Ground-state phase diagram of the lattice gas on the garnet lattice

The infinite garnet lattice has sites (0,2,−3), (−1,0,−2), (3,0,−2), (0,−2,−1), (2,−3,0), (−2,−1,0), (2,1,0), (−2,3,0), (0,2,1), (−3,0,2), (1,0,2), (0,−2,3), repeated with periods (4,4,4), (4,−4,4) and (−4,4,4), with metric R² = x² + y² + z². Each site has an occupation n = 0 or 1, and H = Σ V nᵢnⱼ + Σ W nᵢnⱼnₖ − Σ μ nᵢ, counting each pair once, with couplings labelled by symmetry class. W acts on every image of the equilateral triangle (2,1,0), (0,2,1), (1,0,2) (2/3 per site).

class | R² | example | pairs per site
1 | 6 | (2,1,0) to (0,2,1) | 2
2 | 14 | (−2,−1,0) to (0,2,1) | 4

Bound the ground-state energy per site, E₀, for all real V₁, V₂, W and μ.

With spatial averages θ = ⟨n⟩, P = ⟨nᵢnⱼ⟩ and T = ⟨nᵢnⱼnₖ⟩, the energy per site is E = −μθ + 2V₁P₁ + 4V₂P₂ + (2/3)WT. An inequality that holds in every state of a small cluster can be averaged over all the cluster's symmetry images. That makes it a linear constraint on these moments in any configuration, periodic or not. Below, a, b, c, … are the values on a cluster's sites, in order, and brackets give the classes of their pairs.

On the pair a (−2,−1,0), b (0,2,1) [in class 2], L₁ = ⟨(1−a)(1−b)⟩ = 1 − 2θ + P₂ ≥ 0.
On the equilateral triangle a (2,1,0), b (0,2,1), c (1,0,2) [all pairs in class 1; abc in T], ⟨ab(1−c) + ac(1−b) + bc(1−a)⟩ = 3P₁ − 3T, so L₂ = P₁ − T ≥ 0.
On the sites of L₂, ⟨a(1−b)(1−c) + b(1−a)(1−c) + c(1−a)(1−b)⟩ = 3θ − 6P₁ + 3T, so L₃ = θ − 2P₁ + T ≥ 0.
On (−2,−1,0), (0,2,1), (1,0,2) [bc in class 1; ab, ac in 2], the integer N = b+c−a has ⟨N⟩ = θ and ⟨N²⟩ = 3θ + 2P₁ − 4P₂, so N(N−1) ≥ 0 gives L₄ = θ + P₁ − 2P₂ ≥ 0.
On the sites of L₂, L₅ = ⟨(1−a)(1−b)(1−c)⟩ = 1 − 3θ + 3P₁ − T ≥ 0.
On the octahedron a (−1,0,−2), b (0,−2,−1), c (−2,−1,0), d (2,1,0), e (0,2,1), f (1,0,2), add these lines, whose means follow the arrows:
  −(a + b + c + d + e + f) → −6θ
  ad + ae + bd + bf + ce + cf → 6P₂
  abc + def → 2T
Over 2⁶ states the least sum is −2, so L₆ = 1 − 3θ + 3P₂ + T ≥ 0.
On the sites of L₆, add:
  −2(a + b + c + d + e + f) → −12θ
  ab + ac + bc + de + df + ef → 6P₁
  ad + ae + bd + bf + ce + cf → 6P₂
  −(abc + def) → −2T
Over 2⁶ states the least sum is −4, so L₇ = 2 − 6θ + 3P₁ + 3P₂ − T ≥ 0.

These, with the obvious P₂ ≥ 0 and T ≥ 0, enclose a polytope with 9 vertices. As E is linear, its least value at a vertex bounds E₀ from below.

vertex | k with Lₖ = 0 | θ | P₁ | P₂ | T | E
I | 1, 2, 3, 4, 5 | 1 | 1 | 1 | 1 | (6V₁ + 12V₂ + 2W − 3μ)/3
II | 1, 2, 5, 7 | 2/3 | 1/2 | 1/3 | 1/2 | (3V₁ + 4V₂ + W − 2μ)/3
III | 3, 4, 5 | 2/3 | 1/3 | 1/2 | 0 | (2V₁ + 6V₂ − 2μ)/3
IV | 1, 3, 5, 6, 7 | 2/3 | 1/3 | 1/3 | 0 | (2V₁ + 4V₂ − 2μ)/3
V | 1, 2, 3, 6, 7 | 1/2 | 1/2 | 0 | 1/2 | (6V₁ + 2W − 3μ)/6
VI | 3, 6 | 1/3 | 1/6 | 0 | 0 | (V₁ − μ)/3
VII | 2, 4, 5 | 1/3 | 0 | 1/6 | 0 | (2V₂ − μ)/3
VIII | 2, 5, 6, 7 | 1/3 | 0 | 0 | 0 | −μ/3
IX | 2, 3, 4 | 0 | 0 | 0 | 0 | 0

Periodic structures realize these:
I: the full lattice.
II: vacancies only where y + z ≡ 5, 7 mod 8 (12-site cell, space group I4₁22).
III: vacancies only where 3x + z ≡ 5, 7 mod 8 (12-site cell, space group I-42d).
IV: vacancies only where y ≡ 1 mod 2 (12-site cell, space group I4₁/acd).
V: particles only at (−1,0,−2), (0,−2,−1), (−2,−1,0), (2,5,0), (5,0,2), (0,2,5), with periods (4,4,4), (4,−4,4), (−4,4,4) (12-site cell, space group I4₁32).
VI: particles only where x + z ≡ 5, 7 mod 8 (12-site cell, space group I4₁22).
VII: particles only where 3x + y ≡ 5, 7 mod 8 (12-site cell, space group I-42d).
VIII: particles only where z ≡ 1 mod 2 (12-site cell, space group I4₁/acd).
IX: the empty lattice.

As all 9 are realized, the bound is always exact. A realized vertex is a ground state wherever no adjacent vertex (in brackets) is lower, for example:
VII: 3V₁ + 5V₂ + W ≥ μ (I), 2V₁ + 4V₂ ≥ μ (III), V₂ ≤ 0 (VIII), μ ≥ 2V₂ (IX).
VIII: 3V₁ + 4V₂ + W ≥ μ (II), 2V₁ + 4V₂ ≥ μ (IV), 6V₁ + 2W ≥ μ (V), V₁ ≥ 0 (VI), V₂ ≥ 0 (VII), μ ≥ 0 (IX).
IX: 6V₁ + 12V₂ + 2W ≥ 3μ (I), V₁ + 3V₂ ≥ μ (III), 6V₁ + 2W ≥ 3μ (V), V₁ ≥ μ (VI), 2V₂ ≥ μ (VII), μ ≤ 0 (VIII).

The last table starts from the box in which each moment has its own range, and admits the Lₖ by cluster size. It counts the region's vertices and those that a structure realizes. The searches whose results were kept took 0.1 s, with candidate clusters and inequalities already listed.

inequalities | vertices | realized | relative volume
none | 16 | 2 | 216
up to 2 sites | 16 | 2 | 162
up to 3 sites | 10 | 7 | 1.13
up to 6 sites | 9 | 9 | 1.00